# Turning a rounded numerical certificate into a proof: the π electrons of dihydroxycarbene with its C–O3–H5 angle at 85°

Dihydroxycarbene (CH₂O₂, SMILES O[C]O, with its heavy atoms numbered from the left), with its C–O3–H5 angle set to 85°. We keep 4 electrons in 3 localized RHF/def2-SVP orbitals, and freeze the other 20. Filled in the mean field: 1 = p(O3), 2 = p(O1). Empty: 3 = p(C).

H = Σ h_pq E_pq + ½ Σ (pq|rs) (E_pq E_rs − δ_qr E_ps), where E_pq = a†_p↑ a_q↑ + a†_p↓ a_q↓. It is defined by these rounded integrals, in units of 10 millihartree, with h_pq = h_qp and (pq|rs) = (qp|rs) = (rs|pq). Any others are zero.
h11 = −183, h22 = −184, h33 = −130, h12 = −3, h13 = 4, h23 = 4
(11|11) = 70, (11|22) = 26, (11|33) = 42, (22|22) = 71, (22|33) = 41, (33|33) = 57
(13|13) = 7, (23|23) = 7
(11|12) = −1, (11|13) = −12, (11|23) = 4, (22|12) = −1, (22|13) = 4, (22|23) = −12, (33|12) = 2, (33|13) = 5, (33|23) = 5
(12|13) = 1, (12|23) = 1, (13|23) = 1

Proved bounds are rounded outwards, and the gaps between them come from the printed numbers. Means, estimates and other approximate numbers below are rounded one at a time, so a list of them can miss its exact total in the last digit, and one that shows as zero may just be small.

Let E be the lowest energy of 4 electrons with total spin 0. A numerical solver can find a sum of squares that nearly equals H − L, but its output is inexact, so it proves nothing as it stands. The aim is to repair it while giving up as little of L as possible. We keep very few digits here, so that the cost of each step shows.

## A trial state

H is small enough to diagonalize numerically, so we use the ground state and its energy to choose a short trial state, allowing up to nine configurations and 30 determinants in all. For an upper bound, mix these configurations, where |↑2↓⟩ means a†_1↑ a†_2↑ a†_2↓ a†_3↓ acting on the vacuum, and so on:
φ1 = |220⟩
φ2 = |022⟩
φ3 = |202⟩
φ4 = |↑2↓⟩ − |↓2↑⟩
φ5 = |2↑↓⟩ − |2↓↑⟩
The determinant |220⟩ has the energy −2·183 − 2·184 + 70 + 71 + 4·26 = −489. By the Slater–Condon rules, the lower triangle of ⟨φi|H + 489|φj⟩ is
φ1: 0
φ2: 7, 139
φ3: 7, 0, 144
φ4: −2, 32, −2, 110
φ5: −2, −2, 32, 10, 112
Take ψ = 100 φ1 − 6 φ2 − 5 φ3 + 3 φ4 + 3 φ5. Then ⟨ψ|H + 489|ψ⟩ = −8998 and ⟨ψ|ψ⟩ = 10097, so E ≤ −489 − 8998/10097 ≤ −489.89.

## The solver's answer

Let e_pqrs = E_pq E_rs − δ_qr E_ps, n_p = E_pp and T_pq = E_pq + E_qp, with numbers in place of subscripts, as in e1123, let N count the electrons, and let S² be the square of their total spin. P_pp = a_p↓ a_p↑ and P_pq = a_q↓ a_p↑ + a_p↓ a_q↑ remove singlet pairs. R_pq = (√2 a_q↑ a_p↑, a_q↓ a_p↑ + a_q↑ a_p↓, √2 a_q↓ a_p↓) removes a triplet pair. S_pq = ½ a_p† σ a_q, with σ the Pauli matrices, is a spin vector. Products of vectors are summed over their components. We give the solver a small penalty, refined over three runs, that favours using fewer operators. Here we let the solver use only one-electron operators and the adjoints of the P and R. The solver says that H − L ≈ Σ G_XY X†Y + Z, with L = −489.91, where
Z = (N − 4)(−89.7 + 15.8 n1 + 15.3 n2 + 39.2 n3 + 7 T12 + 1.4 T13 + 1.5 T23) + 13 S²
vanishes on the states in question. G should be positive semidefinite, which would make the first part a sum of squares. It has these blocks, shown by their lower triangles.

Block 1:
P11†: 57.7
P22†: 11.6, 59.6
P33†: 3, 3, 0.3
P12†: −8, −8.1, −0.7, 1.9
P13†: −11.8, −0.9, −0.5, 1.5, 2.5
P23†: −1, −11.9, −0.5, 1.5, −0.1, 2.4

Block 2:
n1: 0.2
E12: 0.9, 5.4
E13: −0.9, −1.3, 21.8
E21: −0.9, −5.6, 0.9, 5.9
n2: −0.1, −0.9, 0.1, 0.9, 0.2
E23: 0.1, 0.8, 4, −1.2, −0.9, 22.2
E31: −0.1, −0.2, 1.3, 0.2, 0, 0.4, 0.1
E32: 0, 0.2, 0.4, −0.2, −0.1, 1.3, 0, 0.1
n3: 0, 0, 0.9, 0, 0, 0.9, 0.1, 0.1, 0.1

Block 3:
S11: 0.1
S12: 0, 0.2
S13: 0.8, −1.8, 17.9
S21: 0, 0.3, −1.9, 0.3
S22: −0.1, 0, −0.3, 0, 0.1
S23: −0.4, −1.8, 9.1, −2, 0.9, 18.8
S31: 0, 0.1, −1, 0.1, 0, −0.6, 0.1
S32: 0, 0.1, −0.6, 0.1, 0, −1, 0, 0.1
S33: −0.1, 0.6, −4.6, 0.6, −0.1, −4.5, 0.3, 0.3, 1.5

## What is wrong with it

First, the identity isn't exact. To find the error ε = H − L − Z − Σ G X†Y, put everything in normal order, using
P_pr†P_qs = e_pqrs + e_psrq, halved for each P with two equal indices
E_qp†E_rs = e_pqrs + δ_qr E_ps
S_qp†S_rs = ¾ δ_qr E_ps − ¼ e_pqrs − ½ e_psrq
The adjoints of P and R give the same two-electron terms, along with one-electron terms and constants from their commutators. An operator and its adjoint have the same mean in a real state, so we count them together. For example, here are a few coefficients in H, less those in Z and in each block that has them:
e1123: 8 − 3 − 3 − 0.2 − 1.9 = −0.1
e1221: 13 − 1.9 − 11.3 + 0.025 = −0.175
e1333: 10 − 2.8 + 1 − 2 − 6.45 = −0.25
e2332: 7 + 13 − 2.4 − 22.3 + 4.625 = −0.075
e2333: 10 − 3 + 1 − 2 − 6.3 = −0.3
Altogether,
ε = −0.09 − 0.125 E11 + 0.15 E13 − 0.25 E22 + 0.3 E23 − 0.025 e1111 − 0.1 e1122 − 0.1 e1123 − 0.05 e1133 + 0.05 e1212 − 0.1 e1213 − 0.175 e1221 + 0.2 e1222 − 0.25 e1223 − 0.05 e1231 + 0.05 e1232 − 0.1 e1233 − 0.1 e1313 − 0.05 e1322 − 0.05 e1332 − 0.25 e1333 + 0.025 e2222 + 0.15 e2223 − 0.1 e2323 − 0.075 e2332 − 0.3 e2333 − 0.075 e3333

Second, an optimal G has eigenvalues at zero, and rounding pushes some of them below it. The blocks' lowest eigenvalues, rounded down and checked exactly, are −0.059, −0.076 and −0.094.

## The crudest repair

The mean of each E is at most 2 in size, and that of each e at most 4. Adding up the sizes of the coefficients gives ε ≥ −0.09 − 2·0.825 − 4·2.425 = −11.44. A block whose lowest eigenvalue is −η is at least −η Σ X†X, and each X†X is at most its largest eigenvalue:
block 1: Σ X†X ≤ 1 + 1 + 1 + 2 + 2 + 2 = 9
block 2: Σ X†X ≤ 4 + 2 + 2 + 2 + 4 + 2 + 2 + 2 + 4 = 24
block 3: Σ X†X ≤ 0.75 + 1.5 + 1.5 + 1.5 + 0.75 + 1.5 + 1.5 + 1.5 + 0.75 = 11.25
So E ≥ −489.91 − 11.44 − 9·0.059 − 24·0.076 − 11.25·0.094 = −504.7625.

## Using the number of pairs

That allows every term of ε to be as bad as the limits of 2 and 4 permit, all at once, although its mean in ψ is only about −0.83. A better way is to treat ε like a Hamiltonian. For a fixed number of particles it is a constant plus a sum over pairs, with its one-particle part shared among each particle's partners. So it is at least that constant, plus the number of singlet pairs times the lowest singlet eigenvalue of that two-particle matrix, and the same for triplets. Here the electrons form 3 singlet and 3 triplet pairs, and the 2 holes 1 and 0. With the eigenvalues rounded down,
by electrons, ε ≥ −0.09 − 3·0.576 − 3·0.157 = −2.289
by holes, ε ≥ −1.09 − 0.18 = −1.27

The same method applies to the sum of the terms −η Σ X†X, whose mean in ψ is about −1.25. By electrons, it is at least −0.531 − 3·0.304 + 3·0.024 = −1.371. By holes, it is at least −0.912 − 0.4 = −1.312. So E ≥ −489.91 − 1.27 − 1.312 = −492.492.

## Letting the pair blocks absorb the errors

An error only matters in the directions where G is nearly zero. Elsewhere G can absorb it for nothing. The blocks of P and R are themselves a two-particle matrix for electrons, and those of their adjoints are one for holes. So add ε, and the terms −η Σ X†X of all the other blocks, to one of these before taking its lowest eigenvalues.
With block 1, by holes, the sum is at least −2.002 − 0.277 = −2.279.
So E ≥ −489.91 − 2.279 = −492.189.

## Raising only the cheap diagonal entries

Adding η to every diagonal entry of a block costs η times the mean of Σ X†X. It may be cheaper to raise only the entries that its negative directions need, and among those to prefer an X†X with a small mean in ψ.
In block 2 the means are about 3.98, 0.01, 0.01, 0.01, 3.98, 0.01, 1.99, 1.99 and 0.03. Adding 0.02 for n1, 0.34 for E12, 0.01 for n2, 0.06 for E31, 0.06 for E32 and 0.37 for n3 makes it positive.
In block 3 the means are about 0.00, 0.01, 0.01, 0.01, 0.00, 0.00, 1.49, 1.49 and 0.00. Adding 0.18 for S11, 0.1 for S12, 0.05 for S21, 0.22 for S22, 0.02 for S31, 0.02 for S32 and 0.23 for S33 makes it positive.
With these in place of the terms in η, the sum by holes is at least −2.69 − 0.553 = −3.243. So E ≥ −489.91 − 3.243 = −493.153.

## Writing out the squares instead

Another way to make a block positive is to write it as explicit squares. Complete the square on its largest diagonal entry, round the coefficients, and repeat until only rounding errors are left. Squares are positive however they are rounded, and what is left of the block joins ε.
block 2: 22.2|E23 + 0.04 E12 + 0.18 E13 − 0.05 E21 − 0.04 n2 + 0.02 E31 + 0.06 E32 + 0.04 n3|² + 21.1|E13 − 0.04 n1 − 0.07 E12 + 0.05 E21 + 0.01 n2 + 0.06 E31 + 0.01 E32 + 0.04 n3|² + 5.79|E21 − 0.15 n1 − 0.95 E12 + 0.15 n2 + 0.03 E31 − 0.02 E32|²
block 3: 18.8|S23 − 0.02 S11 − 0.1 S12 + 0.48 S13 − 0.11 S21 + 0.05 S22 − 0.03 S31 − 0.05 S32 − 0.24 S33|² + 13.6|S13 + 0.07 S11 − 0.07 S12 − 0.07 S21 − 0.06 S22 − 0.05 S31 − 0.01 S32 − 0.18 S33|²
With no terms in η, the sum by holes is then at least 0.10156 − 0.757 = −0.65544. So E ≥ −489.91 − 0.65544 = −490.56544.

## What each repair costs

| repair | loss from L, in millihartree |
| --- | --- |
| adding up the sizes | 149 |
| counting pairs | 25.8 |
| absorbing the errors | 22.8 |
| raising only the cheap entries | 32.4 |
| writing out the squares | 6.55 |

## Result

So, rounding outwards, −490.57 ≤ E ≤ −489.89 is proved for this Hamiltonian. The window is 0.68 wide (about 6.8 millihartree). Diagonalizing in floating point gives E ≈ −489.91, which isn't part of the proof.